Relaxation rate of a kinetically constrained spin chain

In equilibrium the sites of an infinite chain independently hold 0 or 1, with probabilities 2/5 and 3/5. Site i is redrawn at rate 1 in the surroundings 0·01, 0·10, 0·11, 1·00, 1·11 (the dot is site i), and is frozen otherwise. Bound the generator's gap Δ.

All bounds are rounded outwards (lower ones down, upper ones up). The percentage width comes from the printed bounds, as does the percentage after “at least”, which is rounded down.

Minus the generator is H = Σhᵢ, where hᵢ = g(1 − average over site i), and the rate g depends on the context, which is written with a dot for that site. A site with 11 on its right is always mobile, so that string can spread to free any site, and only constants are invariant.

On 2 free sites (in parentheses) between fixed ones, the nonzero blocks of H are
0(00,01,11)01 (and 2 more with this spectrum): [[3,−3,0], [−2,5,−3], [0,−2,2]]/5, characteristic polynomial x(25x² − 50x + 19), eigenvalues 0, (5 − √6)/5, (5 + √6)/5
0(00,01,10,11)10: [[6,−3,−3,0], [−2,5,0,−3], [−2,0,2,0], [0,−2,0,2]]/5, characteristic polynomial x(x − 1)(5x² − 10x + 2), eigenvalues 0, (5 − √15)/5, 1, (5 + √15)/5
0(00,01,10,11)11: [[6,−3,−3,0], [−2,5,0,−3], [−2,0,5,−3], [0,−2,−2,4]]/5, eigenvalues 0, 1 (×2), 2
0(01,10,11)00: [[3,0,−3], [0,3,−3], [−2,−2,4]]/5, eigenvalues 0, 3/5, 7/5
1(00,01,10)01: [[6,−3,−3], [−2,2,0], [−2,0,2]]/5, eigenvalues 0, 2/5, 8/5
1(00,01,10,11)11: [[3,−3,0,0], [−2,5,0,−3], [0,0,3,−3], [0,−2,−2,4]]/5, characteristic polynomial x(x − 1)(5x² − 10x + 3), eigenvalues 0, (5 − √10)/5, 1, (5 + √10)/5

On 3 free sites, the slowest blocks of H are
0(000,001,010,011,100,101,110,111)01: [[3,−3,0,0,0,0,0,0], [−2,8,0,−3,0,−3,0,0], [0,0,3,0,0,0,−3,0], [0,−2,0,5,0,0,0,−3], [0,0,0,0,6,−3,−3,0], [0,−2,0,0,−2,4,0,0], [0,0,−2,0,−2,0,4,0], [0,0,0,−2,0,0,0,2]]/5, characteristic polynomial x(x − 1)(3125x⁶ − 18750x⁵ + 41375x⁴ − 41400x³ + 18830x² − 3492x + 180), eigenvalues 0, 0.0813, 0.297, 0.542, 1, …
1(000,001,011,100,101,110,111)01: [[6,−3,0,−3,0,0,0], [−2,5,−3,0,0,0,0], [0,−2,5,0,0,0,−3], [−2,0,0,8,−3,−3,0], [0,0,0,−2,2,0,0], [0,0,0,−2,0,2,0], [0,0,−2,0,0,0,2]]/5, characteristic polynomial x(5x − 2)(3125x⁵ − 17500x⁴ + 34625x³ − 28550x² + 8590x − 452), eigenvalues 0, 0.0660, 2/5, 0.522, 1.14, …

Upper bounds. A test function Σₓe^(ikx)uₓ gives Δ ≤ f/S, its Dirichlet form over its variance, per site. Below, [w] is 1 where the string w occurs and 0 elsewhere. For u = [110] at k = π/2, f sums probability × rate × |change|² over one direction of each move that contributes: 0(1→0)10 36/625 × 2/5 × 1; 01(1→0)00 72/3125 × 2/5 × 1; 11(1→0)00 108/3125 × 2/5 × 2; 11(1→0)11 243/3125 × 2/5 × 1. S is the Fourier sum of the covariances at all distances, and both come from unrounded values. The best few distinct bounds from each length of string, with k the best multiple of π/2 or π/3 for each u:
u | mean | covariance at distance 0, 1, … | k | S | f | Δ ≤
[0] | 2/5 | 6/25 | 0 | 6/25 | 486/3125 | 81/125
[10] | 6/25 | 114/625, −36/625 | π | 186/625 | 522/3125 | 87/155
[11] | 9/25 | 144/625, 54/625 | 0 | 252/625 | 36/125 | 5/7
[010] | 12/125 | 0.0868, −144/15625, 216/15625 | π | 2076/15625 | 1188/15625 | 99/173
[110] | 18/125 | 0.123, −324/15625, −324/15625 | π/2 | 2574/15625 | 1422/15625 | 79/143
[1010] | 36/625 | 0.0543, −0.00332, 0.0105, −0.00332 | π | 34596/390625 | 4068/78125 | 565/961
[11010] | 108/3125 | 0.0334, −0.00119, −0.00119, −0.00119, … | π/3 | 0.036949 | 0.024607 | 0.666
[000000] | 64/15625 | 0.00408, 0.00162, 0.000639, 0.000245, … | 0 | 0.00932 | 0.00619 | 0.665
Optimizing u on 2, 3, 7, 9 sites (2, 4, 64, 256 parameters, 0.6 s) gives Δ ≤ 0.547, 0.475, 0.293, 0.290 at k = π, 9π/16, 13π/24, 13π/24.

Lower bounds. Let εₘ be the least nonzero level of m consecutive terms with the worst fixed boundary. Terms more than 2 apart commute, so their products are ≥ 0, and ‖h‖ ≤ 1. Squaring the block and adding its translates, as Knabe did, then gives Δ ≥ (mεₘ − 2²)/(m − 2), which no length below makes positive. More flexibly, a semidefinite program makes Σᵢⱼhᵢhⱼ/(m − |i − j|) − γΣhᵢ/m + Y⊗1 − 1⊗Y ≥ 0 on the block, where Y acts on the excited states of m − 1 terms, within each class of strings that they connect. Over all translates Y cancels and only distant products are missing, so H² ≥ γH and Δ ≥ γ.
m | largest matrix | εₘ ≥ | that boundary | unknowns in Y | γ | seconds
3 | 8 | 0.0659 | 1…01 | 33 | fails (≈ −0.51) | 0.03
4 | 16 | 0.0468 | 1…10 | 196 | fails (≈ −0.036) | 0.06
5 | 32 | 0.0417 | 1…00 | 915 | 0.0628 | 0.5
6 | 64 | 0.0359 | 1…01 | 3906 | 0.0630 | 13
7 | 128 | 0.0402 | 1…01 | – | not run | 0.08
8 | 256 | 0.0407 | 1…01 | – | not run | 0.3

What mattered at m = 5. Each version of that inequality is limited by a worst block state (uncertified), whose products at distance 0, 1, … add up to about the best γ, in units of its energy. With Y = 0 it has 29, 19, 45, 4, 3% of its energy on successive terms, whereas Y forces equal shares.
version | % of its energy in the leading contexts | products by distance | γ
Y = 0 | 0·01: 37, 1·00: 23, 0·10: 20, 1·11: 18, the rest: 2 | 1.000, −0.618, −0.745, 0.123, 0.007 | none
no products beyond distance 2 | 1·00: 56, 1·11: 20, 0·01: 12, 0·10: 8, the rest: 4 | 1.000, −0.589, −0.476 | none
full | 1·00: 91, 1·11: 4, 0·10: 4, 0·11: 1, the rest: <1 | 1.0000, −0.9063, −0.0793, 0.0465, 0.0020 | 0.0628

So 0.0630 ≤ Δ ≤ 0.290, a width of 78% of the upper bound. The level ε₈ ≤ 0.0408, with <1, 1, 13, 22, 28, 23, 8, 5% of its energy on successive terms, lies at least 35% below Δ: the ends put it inside the bulk gap.